Moment hierarchy for the spin-5/2 Heisenberg model on the body-centred tetragonal lattice, J = (1, −0.8)

Spins 5/2 sit on the infinite body-centred tetragonal lattice (square layers, each over the squares' centres of the last). Its 3D cell has one site (A), and A(0,0,1) is A shifted by (0,0,1) cells. Each cell's six bonds form two symmetry classes:
class 1, J₁ = 1: A–A(0,0,1), A–A(1,−1,0) (in a layer, making sheets)
class 2, J₂ = −0.8: A–A(1,0,0), A–A(0,1,0), A–A(1,0,1), A–A(0,1,1) (between layers, making a connected net)
H = Σ J Sᵢ·Sⱼ counts each bond once, with ħ = 1. Bound the ground-state energy per site, e.

Bounds and proved ranges are rounded outwards (lower ends down, upper ends up), and a tiny safety margin can shift even round values. Gaps and percentages come from the printed numbers.

Let c₁, c₂ be the means of ⟨S·S⟩ over each class. Then e = 2c₁ − 3.2 c₂. Squares give a first bound. Their four-spin terms cancel by S×S = iS, and an unbonded pair is given its extreme S·S.
Let S be A's spin, and L₁ the sum over A(0,0,1), A(0,0,−1), A(1,−1,0), A(−1,1,0) and L₂ the sum over A(1,0,0), A(−1,0,0), A(0,1,0), A(0,−1,0), A(1,0,1), A(−1,0,−1), A(0,1,1), A(0,−1,−1). For U = −18S − 2.5 L₁ + 1.7 L₂ + iS×(L₁ − 0.7 L₂) and V = 45 + S·(L₁ − 0.7 L₂),
  0 ≤ U†·U + V² = 4860 + 210S·L₁ − 152.27 S·L₂ + 15L₁² − 20.75 L₁·L₂ + 7.1775 L₂².
On average S·L₁ = 4c₁, S·L₂ = 8c₂, L₁² ≤ 110, L₁·L₂ ≥ −140 + 16c₂ and L₂² ≤ 320 + 16c₁, so 954.84 c₁ − 1550.16 c₂ ≥ −11711.8.
Multiplying by 0.002064 gives e ≥ −24.17316 + R, with the remainder R = 0.02922 c₁ − 0.00047 c₂ (rounded away from zero). Since c₁ ≥ −35/4 and c₂ ≤ 25/4, R ≥ −0.25862. So e ≥ −24.4318.

Any state bounds e from above. These repeat a unit along the given cell vectors, perhaps with commuting or disjoint gates on top, so that interval arithmetic can evaluate them on the infinite lattice.
optimized unit | repeated by | e ≤
two unentangled spins | (1,0,0) (1,−1,1) (0,1,1) | −12.5 + 10⁻⁶
two spins with 12 commuting gates exp(−iθSᶻSᶻ), one a bond, in local axes | (1,0,0) (1,−1,1) (0,1,1) | −13.2491
one 6-site cluster | (2,−2,0) (1,1,1) (1,0,2) | −12.9138
two 6-site clusters joined by six 2-site gates | (2,0,0) (1,−2,1) (0,2,2) | −13.1166

The matrix ⟨P†Q⟩ over any list of operators is positive semidefinite in every state. A ground state averaged over symmetries keeps its energy, so entries can be equated under translations and 16 point operations, and many vanish or coincide by spin symmetries and time reversal. Optimizing over the remaining entries, or moments, is a semidefinite program, whose dual certificate is verified in interval arithmetic. The list is centred on A, with 1 included, and reach is the sum of an operator's sites' distances from the centre, in bonds. For example, with A, A(0,0,1), A(1,0,0) as sites 0 to 2, the matrix's real part, summed over components, includes
P \ Q | S₀ | S₁ | S₂ | iS₀×S₁ | iS₀×S₂
S₀ | 35/4 | c₁ | c₂ | −c₁ | −c₂
S₁ | c₁ | 35/4 | ⟨S₁·S₂⟩ | c₁ | 0
S₂ | c₂ | ⟨S₁·S₂⟩ | 35/4 | 0 | c₂
iS₀×S₁ | −c₁ | c₁ | 0 | 1225/16 − c₁ − ⟨(S₀·S₁)²⟩ | (35/4)⟨S₁·S₂⟩ − Re⟨(S₀·S₁)(S₀·S₂)⟩
iS₀×S₂ | −c₂ | 0 | c₂ | (35/4)⟨S₁·S₂⟩ − Re⟨(S₀·S₁)(S₀·S₂)⟩ | 1225/16 − c₂ − ⟨(S₀·S₂)²⟩

rung | operators added (how many) | moments | e ≥ | relative gap to −13.2491 | uncertified c₁, c₂ | seconds
1 | Sᵢ to reach 1 (13) | 8 | −17.5001 | 32% | −8.75, 0.00 | <0.1
2 | Sᵢ to reach 2 (55) | 33 | −17.5001 | 32% | −8.75, 0.00 | <0.1
3 | Sᵢ·Sⱼ on bonds to reach 2 (36) | 75 | −17.5001 | 32% | −8.75, 0.00 | <0.1
4 | Sᵢ×Sⱼ on bonds to reach 3 (120) | 363 | −13.9305 | 5.1% | −6.52, 0.28 | 0.5
5 | rank-2 SᵢSⱼ on bonds to reach 2 (36) | 363 | −13.9131 | 5.0% | −6.51, 0.28 | 0.5
6 | products of spins two steps apart to reach 2 (252) | 1216 | −13.7435 | 3.7% | −6.50, 0.23 | 3
7 | Sᵢ to reach 3 (147); Sᵢ·Sⱼ on bonds to reach 4 (216); Sᵢ×Sⱼ on bonds to reach 4 (216); rank-2 SᵢSⱼ on bonds to reach 4 (216) | 2614 | −13.6855 | 3.3% | −6.55, 0.18 | 17
Rank 2 is the symmetric traceless part of the tensor product, and pairs two steps apart get all three products. Three-spin products live on connected triples, as Sᵢ(Sⱼ·Sₖ) and Sᵢ·(Sⱼ×Sₖ). The levels of a four-arm star require 4c₁ ≥ −27.5, but rungs 1, 2 and 3 have −35.00, −35.00 and −35.00. Rung 4 has −26.08. A * marks a valid bound from a solve that stopped short.

Starting from rung 6's −13.7435, each group of operators is either dropped or extended by one shell, and the extensions' gains were used to choose rung 7:
operators | e ≥ if dropped | next reach (how many) | moments | e ≥ if extended
Sᵢ | −16.4348 | 3 (147) | 1268 | −13.6880
Sᵢ·Sⱼ on bonds | −13.9099 | 3 (120) | 1477 | −13.7432*
Sᵢ×Sⱼ on bonds | −13.9106 | 4 (216) | 1936 | −13.7347
rank-2 SᵢSⱼ on bonds | −13.7435 | 3 (120) | 1477 | −13.7435
products of spins two steps apart | −13.9131 | not run | – | –
three-spin products | absent | 2 (264) | 1571 | −13.7227
Dropping Sᵢ costs most, 2.6913 or 544% of that rung's gap. Adding Sᵢ×Sⱼ on bonds gained 3.5696 at first, but only 0.1671 of that is lost by dropping them now.

Rung 7 raises the −24.4318 worked out above to −13.6855, with a separate certificate that isn't printed. So −13.6855 ≤ e ≤ −13.2491, which is 0.7491 to 1.1855 below the unentangled state's −12.5. Minimizing and maximizing a mean under rung 6 and e ≤ −13.2491 bounds it too.
symmetry-averaged mean | rung 7, uncertified | best trial state | proved range
c₁ | −6.551 | −6.499 | −6.732 to −5.020 (valid, but the solve stopped short)
c₂ | 0.182 | 0.078 | −0.057 to 1.003 (valid, but the solve stopped short)
S·S on A–A(1,1,1) (2 steps) | −0.410 | not run | −6.587 to 6.246
S·S on A–A(1,−1,1) (2 steps) | 5.905 | not run | ≥ 3.609
S·S on A–A(2,1,1) (3 steps) | 0.081 | not run | −0.627 to 1.092 (valid, but the solve stopped short)
S·S on A–A(2,−1,−1) (3 steps) | 0.242 | not run | −0.996 to 4.649

At other values of the spin S, rung 6 and a state with commuting gates, its repeating unit and angles chosen afresh for each row, give these bounds, beside the rung's uncertified means, all divided by S²:
S | e/S² ≥ | e/S² ≤ | relative gap | c₁ | c₂ | S·S on A–A(1,1,1)
1/2 | −3.0119 | −2.6216 | 15% | −1.32 | 0.12 | 0.07
3/2 | −2.3348 | −2.2008 | 6.1% | −1.07 | 0.06 | 0.02
2 | −2.2497 | −2.1501 | 4.6% | −1.05 | 0.05 | 0.01
3 | −2.1654 | −2.0997 | 3.1% | −1.03 | 0.03 | −0.001
The row for S = 1 is left out, as the solver stopped short there.